The first gap of the optical superlattice 10 cos 2x + 12 cos 4x

An atom on the infinite line has H = −d²/dx² + V with V = 10 cos 2x + 12 cos 4x, of period π, in recoil units. Bound the gap between bands 1 and 2.

Bounds are rounded outwards (lower ones down, upper ones up). Percentages, and bounds on the gap for this V, come from the printed numbers.

V is even, so by Floquet theory gap n lies between the levels aₙ and bₙ that grow out of cos nx and sin nx. Here they are a₁ and b₁, of antiperiod π. Subdividing the period proves V ≥ v = −13.1, against −22 from the amplitudes alone.

a₁ is the lowest level among cos x, cos 3x, cos 5x, …, where
V cos x = 5 cos x + 11 cos 3x + 6 cos 5x
V cos 3x = 11 cos x + 5 cos 5x + 6 cos 7x
V cos 5x = 6 cos x + 5 cos 3x + 5 cos 7x + 6 cos 9x
V cos 7x = 6 cos 3x + 5 cos 5x + 5 cos 9x + 6 cos 11x
Twice the mean of f(H − E)g, for f and g up to cos 7x, is the matrix

  [6 − E, 11, 6, 0]
  [11, 9 − E, 5, 6]
  [6, 5, 25 − E, 5]
  [0, 6, 5, 49 − E]

At E = −3.986 its pivots in Gaussian elimination (exact in sign) are 9.99, 0.869, 22.4 and −0.0258. As one is negative, min–max gives a₁ < −3.986. On the omitted waves H − E ≥ q² + v − E, where q ≥ 9 is the wave number. So the Schur complement is at least the matrix minus Σ uuᵀ/(q² + v − E), with u each wave's column of couplings. For the lower bound take E = −3.989:

omitted | u | denominator
cos 9x | (0, 0, 6, 5) | 81 − 13.1 + 3.989 = 71.889
cos 11x | (0, 0, 0, 6) | 121 − 13.1 + 3.989 = 111.889

The entries that change are
(3, 3): 28.989 − 36/71.889 ≈ 28.4882
(3, 4): 5 − 30/71.889 ≈ 4.5827
(4, 4): 52.989 − 25/71.889 − 36/111.889 ≈ 52.3195

The pivots become 9.99, 0.876, 21.9 and 0.120. As none is negative, a₁ ≥ −3.989.

b₁ is the lowest level among sin x, sin 3x, sin 5x, …, where
V sin x = −5 sin x − sin 3x + 6 sin 5x
V sin 3x = −sin x + 5 sin 5x + 6 sin 7x
V sin 5x = 6 sin x + 5 sin 3x + 5 sin 7x + 6 sin 9x
V sin 7x = 6 sin 3x + 5 sin 5x + 5 sin 9x + 6 sin 11x
Up to sin 7x the matrix is

  [−4 − E, −1, 6, 0]
  [−1, 9 − E, 5, 6]
  [6, 5, 25 − E, 5]
  [0, 6, 5, 49 − E]

At E = −5.471 its pivots are 1.47, 13.8, 0.0212 and −0.250. As one is negative, b₁ < −5.471. For the lower bound take E = −5.494:

omitted | u | denominator
sin 9x | (0, 0, 6, 5) | 81 − 13.1 + 5.494 = 73.394
sin 11x | (0, 0, 0, 6) | 121 − 13.1 + 5.494 = 113.394

The entries that change are
(3, 3): 30.494 − 36/73.394 ≈ 30.00350
(3, 4): 5 − 30/73.394 ≈ 4.59125
(4, 4): 54.494 − 25/73.394 − 36/113.394 ≈ 53.83590

The pivots become 1.49, 13.8, 0.0271 and 34.2. As none is negative, b₁ ≥ −5.494.

So 1.482 ≤ a₁ − b₁ ≤ 1.508. With other numbers of waves in each sector:

waves | b₁ | a₁ | uncertainty/gap | time
1 | [−6.5, −3.9] | [−12, 7] | 1438% | 3 ms
2 | [−6.5, −4.0] | [−4.09, −3.60] | 199% | 2 ms
3 | [−5.495, −5.470] | [−4.10, −3.66] | 31% | 2 ms
4 | [−5.494, −5.471] | [−3.9883, −3.9861] | 1.7% | 2 ms
5 | [−5.48986, −5.48973] | [−3.9883, −3.9861] | 0.16% | 2 ms
6 | [−5.489848, −5.489801] | [−3.9879993, −3.9879938] | 0.0035% | 2 ms
7 | [−5.48984437, −5.48984412] | [−3.9879989, −3.9879965] | 0.00018% | 2 ms

The gap therefore lies in [1.50184522, 1.50184787].

A band's Wannier function is centred on x = 0 if its two edges have the same parity, and on π/2 otherwise (Kohn, Zak). Certified with up to 24 waves, and rounded outwards:

band | bottom | top | centre
1 | a₀ ≥ −5.541 | b₁ ≤ −5.489 | π/2
2 | a₁ ≥ −3.988 | b₂ ≤ −3.899 | π/2
3 | a₂ ≥ 6.995 | b₃ ≤ 7.473 | π/2

Changing one amplitude:

amplitude of cos 4x | a₁ − b₁
−12 | [16.1, 16.2]
0 | [7.64, 7.65]
6 | [3.75, 3.76]
12 | [1.50, 1.51]
24 | [0.256, 0.257]
36 | [0.0597, 0.0598]